A bulk donor with uniaxial chiral spin–orbit coupling, in a Zeeman field

In effective atomic units, H = ½p² + 0.4(σ_xp_x + σ_yp_y) + ½σ_zp_z − 0.2σ_z − 1/r, with Pauli matrices σ. Enclose E, the lowest level with J_z = L_z + σ_z/2 = 1/2, in the 3D continuum.

Bounds are rounded outwards (lower ones down, upper ones up), and each ε up to which W ≥ 0 is proved is rounded down. Gaps and percentages come from the printed numbers.

Without the attraction, H₀ has the lowest band ½p² − √((0.4p_x)² + (0.4p_y)² + (½p_z − 0.2)²). At its minimum the spin lies along the field, and the energy is E₀ = −0.5²/2 − 0.2 = −0.325.

Absorbing the coupling into a matrix gauge field costs at most (0.16 + 0.16 + 0.25)/2, so the diamagnetic inequality gives E ≥ −0.5 − 0.285 − 0.2 = −0.985. Giving 0.33p² to the attraction puts its lowest level in this sector, n = 1, at −0.5/0.66. Then the band of H₀ − 0.33p² starts at −0.5²/0.68 − 0.2 = −193/340. Together, E ≥ −1.3253. From above, the trial function e^(−λr) with nℓ, m, spin = 1s, 0, ↑ has ⟨H⟩ = 0.5λ² − λ − 0.2, and λ = 1 gives E ≤ −0.7.

To prove E ≥ ε, show that H − ε has no negative eigenvalue. For a share t of the kinetic energy, write H − ε = [t(p² + λ²)/2 − 1/r] + W. The bracket is diagonal in the Sturmians, which are Coulomb functions with the common exponent λ and ⟨1/r⟩ = 1, here times i^ℓ. Its entries are tλn − 1, with n = radial nodes + ℓ + 1, so only the first few are negative. If W ≥ 0, then W ≥ WP(PWP)⁻¹PW for any projector P (Aronszajn), and with P on a few Sturmians that leaves a finite matrix. For one function φ, with w = ⟨s, Wφ⟩ on each Sturmian s, the determinant changes sign, so that one negative eigenvalue is lifted, if ⟨φ, Wφ⟩ + Σw²/(tλn − 1) < 0. Sturmians left out of a table have w = 0.

Take t = 0.58, λ = 1.3 and ε = −1.01. Then the band of H₀ − 0.29p² starts at −0.5²/0.84 − 0.2 = −209/420. That is at least ε + tλ²/2 = −0.5199, so W ≥ 0. For the single Sturmian φ with nℓ, m, spin = 1s, 0, ↑,
  Wφ = [0.546/r + 0.165 + 0.4(σ_xp_x + σ_yp_y) + ½σ_zp_z − 0.2σ_z]φ.
The table has each operator's element between s and φ at λ = 1. By scaling, w is their sum with the weights 0.165/1.3 ≈ 0.12692, 0.4, 0.5 and −0.2/1.3 ≈ −0.15385, plus 0.546 for s = φ.
s (nℓ, m, spin) | overlap | σ_xp_x + σ_yp_y | σ_zp_z | σ_z | w | tλn − 1 | w²/(tλn − 1)
1s, 0, ↑ | 1 | 0 | 0 | 1 | 0.5191 | −0.246 | −1.095
2s, 0, ↑ | −√2/2 | 0 | 0 | −√2/2 | 0.01904 | 0.508 | 7.1e-4
2p, 1, ↓ | 0 | −1 | 0 | 0 | −0.4000 | 0.508 | 0.3150
2p, 0, ↑ | 0 | 0 | √2/2 | 0 | 0.3536 | 0.508 | 0.2461
The last column and ⟨φ, Wφ⟩ = 0.5191 add up to −0.014 < 0. That lifts the bracket's only negative entry, so E ≥ −1.01.

A mixture φ = Σ c·s does better, at t = 0.52, λ = 1.3 and ε = −0.906. Then the band of H₀ − 0.26p² starts at −0.5²/0.96 − 0.2 = −221/480. That covers ε + tλ²/2 = −0.4666. With ⟨X⟩ for ⟨s, Xφ⟩ at λ = 1.3,
  w = ⟨s, Wφ⟩ = 0.624·n·c + 0.061⟨1⟩ + 0.4⟨σ_xp_x + σ_yp_y⟩ + 0.5⟨σ_zp_z⟩ − 0.2⟨σ_z⟩.
s (nℓ, m, spin) | c | ⟨1⟩ | ⟨σ_xp_x + σ_yp_y⟩ | ⟨σ_zp_z⟩ | ⟨σ_z⟩ | w | tλn − 1 | w²/(tλn − 1)
1s, 0, ↑ | 20 | 15.929 | −4.0000 | −3.5355 | 15.929 | 6.8981 | −0.324 | −146.86
2s, 0, ↑ | −1 | −12.417 | 0 | 0 | −12.417 | 0.47796 | 0.352 | 0.649
2p, 1, ↓ | 4 | 6.1538 | −20.000 | 0 | −6.1538 | −1.4019 | 0.352 | 5.5833
2p, 0, ↑ | −5 | −7.6923 | 0 | 14.142 | −7.6923 | 1.9002 | 0.352 | 10.258
3s, 0, ↑ | 0 | 0.94211 | 2.3094 | 2.0412 | 0.94211 | 1.8134 | 1.028 | 3.1989
3p, 1, ↓ | 0 | −3.0769 | 1.4142 | 0 | 3.0769 | −0.23739 | 1.028 | 0.0548
3p, 0, ↑ | 0 | 3.8462 | 0 | −1.0000 | 3.8462 | −1.0346 | 1.028 | 1.04
3d, 1, ↓ | 0 | 0 | 7.07107 | −4.00000 | 0 | 0.82843 | 1.028 | 0.668
3d, 0, ↑ | 0 | 0 | 3.2660 | −5.7735 | 0 | −1.5804 | 1.028 | 2.4296
Here Σ cw = 122.4 and the last column sums to −123.0. Their total is negative, so E ≥ −0.906.

Now P takes all Sturmians with n ≤ N. The upper bound is Rayleigh–Ritz's in the same shells, with its own λ, and both are checked in interval arithmetic.
N | functions | λ | t | lower | upper | gap/binding | seconds, given λ
1 | 1 | 1.3 | 0.58 | −1.01 | −0.70 | 0.54 | 0.009
2 | 4 | 1.3 | 0.52 | −0.9031 | −0.8872 | 0.028 | 0.009
3 | 9 | 1.3 | 0.518 | −0.89766 | −0.89631 | 0.0024 | 0.01
5 | 25 | 1.3 | 0.518 | −0.8972143 | −0.8972094 | 8.6e-6 | 0.01
7 | 49 | 1.3 | 0.51 | −0.897212887 | −0.897212870 | 3.0e-8 | 0.01
The binding energy obeys 0.572212870 ≤ E₀ − E ≤ 0.572212887, and relative gaps use its lower end. The earlier lower bounds fall short of the best upper one by 15% (diamagnetic inequality), 75% (shared kinetic energy), 20% (one-function projection) and 1.5% (mixture).

Perturbation theory from −1/2 adds −0.2 at first order, and −0.285 (ℓ = 1) at second order. Its total, −0.9850, is below the best lower bound by 15% of the binding energy.

At N = 3 and λ = 1.3, a small t leaves more Sturmians with tλn < 1, and a large t makes W ≥ 0 fail sooner:
t | 1/(tλ) | W ≥ 0 is proved up to ε = | lower
0.05 | 15.4 | −0.3739 | none found
0.1 | 7.69 | −0.4234 | none found
0.3 | 2.56 | −0.6321 | −0.9012
0.518 | 1.49 | −0.8971 | −0.89766
0.75 | 1.03 | −1.3338 | −1.334

The best Ritz function's moments (uncertified), with the first trial's in brackets, are ⟨1/r⟩ ≈ 1.07 (1.00), ⟨r⟩ ≈ 1.37 (1.50), ⟨σ_xp_x + σ_yp_y⟩ ≈ −0.378 (0), ⟨σ_zp_z⟩ ≈ −0.431 (0) and ⟨σ_z⟩ ≈ 0.889 (1.00). The weights of ℓ = 0, 1 and 2 are 0.8003, 0.1932 and 0.0062, with the rest at higher ℓ.

Varying the Zeeman field:
Zeeman field | E₀ | binding at least | at most
0 | −0.125 | 0.60520 | 0.60521
0.1 | −0.225 | 0.58548 | 0.58549
0.2 | −0.325 | 0.57221 | 0.57222
0.4 | −0.525 | 0.55539 | 0.55540
0.8 | −0.925 | 0.53812 | 0.53814

The sector's lowest level of H + gσ_z is concave in g, and its slope is the mean ⟨σ_z⟩. So the chords between lower bounds at ±g and E ≤ −0.897212870 enclose that mean.
g | lower at g | lower at −g | mean ≥ | ≤
0.06 | −0.844601013 | −0.951133532 | 0.876 | 0.899
0.006 | −0.891886304 | −0.902552429 | 0.8877 | 0.8900
0.0006 | −0.896679639 | −0.897746265 | 0.88871 | 0.88900